The first gap of the optical superlattice 2.5 cos 2x − 8 cos 4x

An atom on the infinite line has H = −d²/dx² + V with V = 2.5 cos 2x − 8 cos 4x, of period π, in recoil units. Bound the gap between bands 1 and 2.

Bounds are rounded outwards (lower ones down, upper ones up). Percentages, and bounds on the gap for this V, come from the printed numbers.

V is even, so by Floquet theory gap n lies between the levels aₙ and bₙ that grow out of cos nx and sin nx. Here they are a₁ and b₁, of antiperiod π. Adding the amplitudes gives V ≥ v = −10.5.

a₁ is the lowest level among cos x, cos 3x, cos 5x, …, where
V cos x = 1.25 cos x − 2.75 cos 3x − 4 cos 5x
V cos 3x = −2.75 cos x + 1.25 cos 5x − 4 cos 7x
V cos 5x = −4 cos x + 1.25 cos 3x + 1.25 cos 7x − 4 cos 9x
Twice the mean of f(H − E)g, for f and g up to cos 5x, is the matrix

  [2.25 − E, −2.75, −4]
  [−2.75, 9 − E, 1.25]
  [−4, 1.25, 25 − E]

At E = 0.8 its pivots in Gaussian elimination (exact in sign) are 1.45, 2.98 and −0.287. As one is negative, min–max gives a₁ < 0.8. On the omitted waves H − E ≥ q² + v − E, where q ≥ 7 is the wave number. So the Schur complement is at least the matrix minus Σ uuᵀ/(q² + v − E), with u each wave's column of couplings. For the lower bound take E = 0.76:

omitted | u | denominator
cos 7x | (0, −4, 1.25) | 49 − 10.5 − 0.76 = 37.74
cos 9x | (0, 0, −4) | 81 − 10.5 − 0.76 = 69.74

The entries that change are
(2, 2): 8.24 − 16/37.74 ≈ 7.81605
(2, 3): 1.25 + 5/37.74 ≈ 1.38249
(3, 3): 24.24 − 1.5625/37.74 − 16/69.74 ≈ 23.96917

The pivots become 1.49, 2.74 and 0.0946. As none is negative, a₁ ≥ 0.76.

b₁ is the lowest level among sin x, sin 3x, sin 5x, …, where
V sin x = −1.25 sin x + 5.25 sin 3x − 4 sin 5x
V sin 3x = 5.25 sin x + 1.25 sin 5x − 4 sin 7x
V sin 5x = −4 sin x + 1.25 sin 3x + 1.25 sin 7x − 4 sin 9x
Up to sin 5x the matrix is

  [−0.25 − E, 5.25, −4]
  [5.25, 9 − E, 1.25]
  [−4, 1.25, 25 − E]

At E = −3.23 its pivots are 2.98, 2.98 and −0.233. As one is negative, b₁ < −3.23. For the lower bound take E = −3.32:

omitted | u | denominator
sin 7x | (0, −4, 1.25) | 49 − 10.5 + 3.32 = 41.82
sin 9x | (0, 0, −4) | 81 − 10.5 + 3.32 = 73.82

The entries that change are
(2, 2): 12.32 − 16/41.82 ≈ 11.93741
(2, 3): 1.25 + 5/41.82 ≈ 1.36956
(3, 3): 28.32 − 1.5625/41.82 − 16/73.82 ≈ 28.06589

The pivots become 3.07, 2.96 and 0.0781. As none is negative, b₁ ≥ −3.32.

So 3.99 ≤ a₁ − b₁ ≤ 4.12. With other numbers of waves in each sector:

waves | b₁ | a₁ | uncertainty/gap | time
1 | [−6.6, −0.2] | [−3.2, 2.3] | 292% | 3 ms
2 | [−3.7, −2.6] | [0.40, 1.28] | 49% | 3 ms
3 | [−3.319, −3.234] | [0.761, 0.795] | 2.9% | 6 ms
4 | [−3.3032, −3.2975] | [0.7685, 0.7727] | 0.24% | 8 ms
5 | [−3.30247, −3.30226] | [0.769054, 0.769114] | 0.0066% | 5 ms
6 | [−3.3024519, −3.3024455] | [0.7690595, 0.7690639] | 0.00027% | 2 ms

The gap therefore lies in [4.0715050, 4.0715158]. Against a₁ ≈ 0.76906, the upper bound from three waves, 0.79438, is 0.02532 too high and the lower one, 0.76184, is 0.00722 too low. Using the smallest denominator throughout would leave it 0.01103 too low. Aronszajn's projection of V − v on the same waves leaves it 0.00601 too low.

A band's Wannier function is centred on x = 0 if its two edges have the same parity, and on π/2 otherwise (Kohn, Zak). Certified with up to 24 waves, and rounded outwards:

band | bottom | top | centre
1 | a₀ ≥ −3.350 | b₁ ≤ −3.302 | π/2
2 | a₁ ≥ 0.769 | a₂ ≤ 1.053 | 0
3 | b₂ ≥ 7.196 | a₃ ≤ 9.193 | π/2

Changing one amplitude:

amplitude of cos 4x | a₁ − b₁
8 | [0.651, 0.652]
0 | [2.44, 2.45]
−4 | [3.50, 3.51]
−8 | [4.07, 4.08]
−16 | [4.45, 4.46]
−24 | [4.58, 4.59]